Frustrating spins 1/2 on a trivalent cage of 2 triangles, 1 quadrilateral, 4 pentagons and 1 hexagon

All 12 sites have spin s = 1/2. H = Σ J Sᵢ·Sⱼ over 18 bonds:
J = 1 on 1–7, 2–9, 3–4, 4–5, 4–10, 6–7, 7–8, 8–9, 8–11, 9–10, 10–11, 11–12
J = x on 1–2, 1–3, 2–3, 5–6, 5–12, 6–12
As x rises from 0, bound the first point x* at which the ground state's total spin changes.

Bounds are rounded outwards (lower ones down, upper ones up), and the intercepts and slopes of the states' lines are rounded up. Percentages come from the printed bounds.

Write H = A + xB. For x ≤ 0, Lieb–Mattis applies to the sublattices {1,2,3,5,6,8,10,12} and {4,7,9,11}, of spins 8×1/2 = 4 and 4×1/2 = 2, so S = 2. Let E be the lowest energy with S = 2, and F that of the other 6 sectors. Certified diagonalization (<0.1 s) gives, at x = 0:
S | multiplets | energy ≥ | slope ⟨B⟩ ≤
0 | 132 | −4.466 | −0.945
1 | 297 | −4.666 | −0.448
2 | 275 | −4.783 | 0.994
3 | 154 | −3.393 | 1.288
4 | 54 | −1.798 | 1.462
5 | 11 | 0.310 | 1.497
The one sector left out has energy ≥ 2.999.

Split B into solvable pieces, with S(…) summing spins:
  0.5 S(1,2,3)² ≥ 0.5×(1/2)×(3/2) = 0.375; likewise S(5,6,12)²
Subtract the squares' s(s+1) terms, 3×0.75 = 2.25. So B ≥ 2×0.375 − 2.25 = −1.5. By Weyl, F ≥ −4.666 − 1.5x while E's state at x = 0 gives E ≤ −4.782 + 0.994x, so x* ≥ 0.116/2.494 ≥ 0.0465.

E and F are concave, so they lie above their chords and below their states' lines ⟨A⟩ + x⟨B⟩. The spin holds while one of E's lines is under F's chords, and has changed once one of F's lines is under E's chords. A coarse scan first finds the spin changed at x = 0.5, so start there.
x = 0.5: E ≥ −4.404 with line −4.62 + 0.434x, and F ≥ −5.024 (S = 0) with line −4.403 − 1.24x.
  −4.782 + 0.994x minus F's chord is −0.116 at 0 and 0.739 at 0.5, so x* ≥ 0.5×0.116/0.855 ≥ 0.067.
  S = 1's line from x = 0, −4.665 − 0.448x, minus E's chord is 0.118 at 0 and −0.485 at 0.5, so x* ≤ 0.5×0.118/0.603 ≤ 0.098.
x = 0.08: E ≥ −4.706 with line −4.78 + 0.937x, and F ≥ −4.704 (S = 1) with line −4.663 − 0.5x.
  [0, 0.08] is safe: at worst, at 0.08, −4.705 < −4.704.
  −4.78 + 0.937x minus F's chord is −0.00104 at 0.08 and 0.7125 at 0.5, so x* ≥ 0.08 + 0.42×0.00104/0.71354 ≥ 0.0806.
  −4.663 − 0.5x minus E's chord is 0.003 at 0.08 and −0.509 at 0.5, so x* ≤ 0.08 + 0.42×0.003/0.512 ≤ 0.0825.
x = 0.083: E ≥ −4.7026 with line −4.78 + 0.9338x, and F ≥ −4.7051 (S = 1) with line −4.6633 − 0.5022x.
  −4.78 + 0.9338x minus F's chord is −0.001296 at 0.08 and 0.0026054 at 0.083, so x* ≥ 0.08 + 0.003×0.001296/0.0039014 ≥ 0.08099.
  −4.6633 − 0.5022x minus E's chord is 0.002524 at 0.08 and −0.0023826 at 0.083, so x* ≤ 0.08 + 0.003×0.002524/0.0049066 ≤ 0.08155.
x = 0.0813: E ≥ −4.7042 with line −4.7801 + 0.9352x, and F ≥ −4.7043 (S = 1) with line −4.6634 − 0.5011x.
  −4.78 + 0.9338x minus F's chord is −0.001296 at 0.08 and 0.00021794 at 0.0813, so x* ≥ 0.08 + 0.0013×0.001296/0.00151394 ≥ 0.08111.
  −4.6634 − 0.5011x minus E's chord is 0.00006057 at 0.0813 and −0.0023913 at 0.083, so x* ≤ 0.0813 + 0.0017×0.00006057/0.00245187 ≤ 0.08135.

So 0.08111 ≤ x* ≤ 0.08135. The width is 0.30% of the lower end, and Weyl's bound reached 57% of that end. To first order in x, S = 1 would cross at (−4.666 + 4.783)/(0.994 + 0.448) ≈ 0.0811. Classical spins start to cant near 0.0833. Further diagonalization finds a ground state with S = 1 at x = 0.0816; S = 0 at x = 0.5, 1, 1.5, 2, 3, 5 and 10.